Sturmian bounds for H₆⁵⁺ as a piece of the simple cubic lattice

Nuclei 1–6, each of charge 1, are fixed at (0,0,0), (0,1,0), (1,0,0), (1,0,1), (1,1,1) and (2,1,1), in units of 1.5. An electron in ℝ³, at distances r₁, …, r₆ from them, has H = −½Δ − 1/r₁ − … − 1/r₆ in atomic units. We enclose its ground energy E.

Bounds are rounded outwards (lower ones down, upper ones up), and the ratios Mv/v up for E's lower bound and down for its upper one. Gaps and percentages of −E come from the printed bounds.

The point group is C₁, and no two sites are equivalent. The table gives the distances Rᵢⱼ, the potential of the other charges Zⱼ, and ⟨H⟩ (rounded up) in each nucleus's own 1s orbital. Distances, overlaps and matrices are shown rounded, but used unrounded.
site | to 1 | to 2 | to 3 | to 4 | to 5 | to 6 | Σ Zⱼ/Rᵢⱼ | 1s energy
1 | 0 | 1.5 | 1.5 | 2.12 | 2.60 | 3.67 | 2.46 | −2.76
2 | 1.5 | 0 | 2.12 | 2.60 | 2.12 | 3.35 | 2.29 | −2.65
3 | 1.5 | 2.12 | 0 | 1.5 | 2.12 | 2.60 | 2.66 | −2.94
4 | 2.12 | 2.60 | 1.5 | 0 | 1.5 | 2.12 | 2.66 | −2.94
5 | 2.60 | 2.12 | 2.12 | 1.5 | 0 | 1.5 | 2.66 | −2.94
6 | 3.67 | 3.35 | 2.60 | 2.12 | 1.5 | 0 | 2.09 | −2.47
Site 3 gives E ≤ −2.94, and merging all 6 units of charge gives E ≥ −18.

In the inner product of −½Δ + k²/2, k/rᵢ = Σₙ Pᵢₙ/n, where Pᵢₙ projects on the n² Sturmians of shell n about site i (hydrogen orbitals, all with exponent k). So H ≥ −k²/2 exactly when K = Σ ZᵢPᵢₙ/n is at most k (Birman–Schwinger). Past shell N, replacing 1/n by 1/(N+1) raises K and gives a lower bound on E, while replacing it by 0 gives an upper bound. As Σₙ Pᵢₙ = 1, either leaves a finite matrix.

For N = 1, K ≤ 3 + ½Σ ZᵢPᵢ₁, and that sum's nonzero eigenvalues are those of Mᵢⱼ = S(Rᵢⱼ)Zⱼ, with the overlap S(R) = (1+kR)e^(−kR). For a positive v, the top one lies between the least and greatest (Mv)ᵢ/vᵢ (Collatz–Wielandt). At k = 3.6, S(1.5) = 0.029, S(2.12) = 0.0042, S(2.60) = 0.00090 and the rest are under 0.0005. Here are M and a v:
M | 1 | 2 | 3 | 4 | 5 | 6 | v | Mv/v
1 | 1 | 0.029 | 0.029 | 0.004 | 0.001 | <0.001 | 1 | 1.063
2 | 0.029 | 1 | 0.004 | 0.001 | 0.004 | <0.001 | 1 | 1.039
3 | 0.029 | 0.004 | 1 | 0.029 | 0.004 | 0.001 | 1 | 1.068
4 | 0.004 | 0.001 | 0.029 | 1 | 0.029 | 0.004 | 1 | 1.068
5 | 0.001 | 0.004 | 0.004 | 0.029 | 1 | 0.029 | 1 | 1.068
6 | <0.001 | <0.001 | 0.001 | 0.004 | 0.029 | 1 | 1 | 1.035
So K ≤ 3 + 1.068/2 ≤ 3.6, and E ≥ −6.48.
For the upper bound, K ≥ Σ ZᵢPᵢ₁. At k = 1.7, S(1.5) = 0.277, S(2.12) = 0.125, S(2.60) = 0.065, S(3.35) = 0.022 and S(3.67) = 0.014. Here are M and a v:
M | 1 | 2 | 3 | 4 | 5 | 6 | v | Mv/v
1 | 1 | 0.277 | 0.277 | 0.125 | 0.065 | 0.014 | 5 | 1.794
2 | 0.277 | 1 | 0.125 | 0.065 | 0.125 | 0.022 | 4 | 1.842
3 | 0.277 | 0.125 | 1 | 0.277 | 0.125 | 0.065 | 6 | 1.760
4 | 0.125 | 0.065 | 0.277 | 1 | 0.277 | 0.125 | 6 | 1.785
5 | 0.065 | 0.125 | 0.125 | 0.277 | 1 | 0.277 | 6 | 1.724
6 | 0.014 | 0.022 | 0.065 | 0.125 | 0.277 | 1 | 4 | 1.741
So K reaches 1.724 ≥ 1.7, and E ≤ −1.445.

More shells, with k tuned, give these bounds in interval arithmetic.
N | functions | tail 6/(N+1) | lower | upper | gap/(−E) | time
1 | 6 | 3 | −6.24 | −1.50 | 136% | 20 ms
2 | 30 | 2 | −4.06 | −2.35 | 49% | 20 ms
3 | 84 | 3/2 | −3.62 | −3.01 | 18% | 30 ms
4 | 180 | 6/5 | −3.54 | −3.34 | 5.7% | 50 ms
6 | 546 | 6/7 | −3.501 | −3.468 | 0.95% | 0.2 s
8 | 1224 | 2/3 | −3.495 | −3.481 | 0.40% | 1.5 s
9 | 1710 | 3/5 | −3.4934 | −3.4838 | 0.28% | 4.6 s
From N = 6 to 9 the gap falls like N^−3.0. The upper bound passes site 3's −2.94 by N = 3. An uncertified Ritz calculation in 294 Gaussians gives −3.4899.

A cut only misprices the weight beyond it. Here, uncertified, are the N = 9 trial state's weights ⟨Pᵢₙ⟩ in percent, the Gaussians' ⟨1/rᵢ⟩ = −∂E/∂Zᵢ, and the same derivative of the N = 2 lower bound.
site | n=1 | 2 | 3 | 4 | 5 | 6 | n>6 | ⟨1/rᵢ⟩ | at N=2
1 | 11.0 | 24.4 | 31.9 | 21.1 | 7.3 | 2.0 | 2.3 | 0.668 | 1.07
2 | 6.3 | 18.0 | 32.4 | 28.5 | 10.3 | 1.8 | 2.7 | 0.580 | 0.911
3 | 23.2 | 35.9 | 28.3 | 9.1 | 1.7 | 0.7 | 1.1 | 0.866 | 1.21
4 | 24.1 | 37.1 | 27.8 | 7.8 | 1.6 | 0.6 | 1.0 | 0.882 | 1.21
5 | 18.9 | 30.7 | 29.9 | 14.9 | 3.2 | 0.9 | 1.5 | 0.791 | 1.10
6 | 3.1 | 11.6 | 26.9 | 31.1 | 17.4 | 5.5 | 4.4 | 0.493 | 0.860
So ⟨−½Δ⟩ ≈ −3.490 + 0.668 + 0.580 + 0.866 + 0.882 + 0.791 + 0.493 ≈ 0.79. Cutting only some sites from 6 shells to 2 drops the lower bound from −3.501 to −3.636 for {6} (3.9% of −E), −3.594 for {2} (2.7%), −3.577 for {1} (2.2%), −3.548 for {5} (1.3%), −3.531 for {3} (0.86%) and −3.528 for {4} (0.78%).

Changing the charge of {5}, at N = 6:
charge | E
0.25 | [−3.007, −2.973]
0.5 | [−3.156, −3.123]
0.75 | [−3.318, −3.286]
1 | [−3.501, −3.468]
1.25 | [−3.723, −3.681]
1.5 | [−4.006, −3.938]
E is concave in it, with slope −⟨1/r₅⟩. So the chords from 1 to 0.5 and 1.25 prove 0.62 ≤ ⟨1/r₅⟩ ≤ 1.02.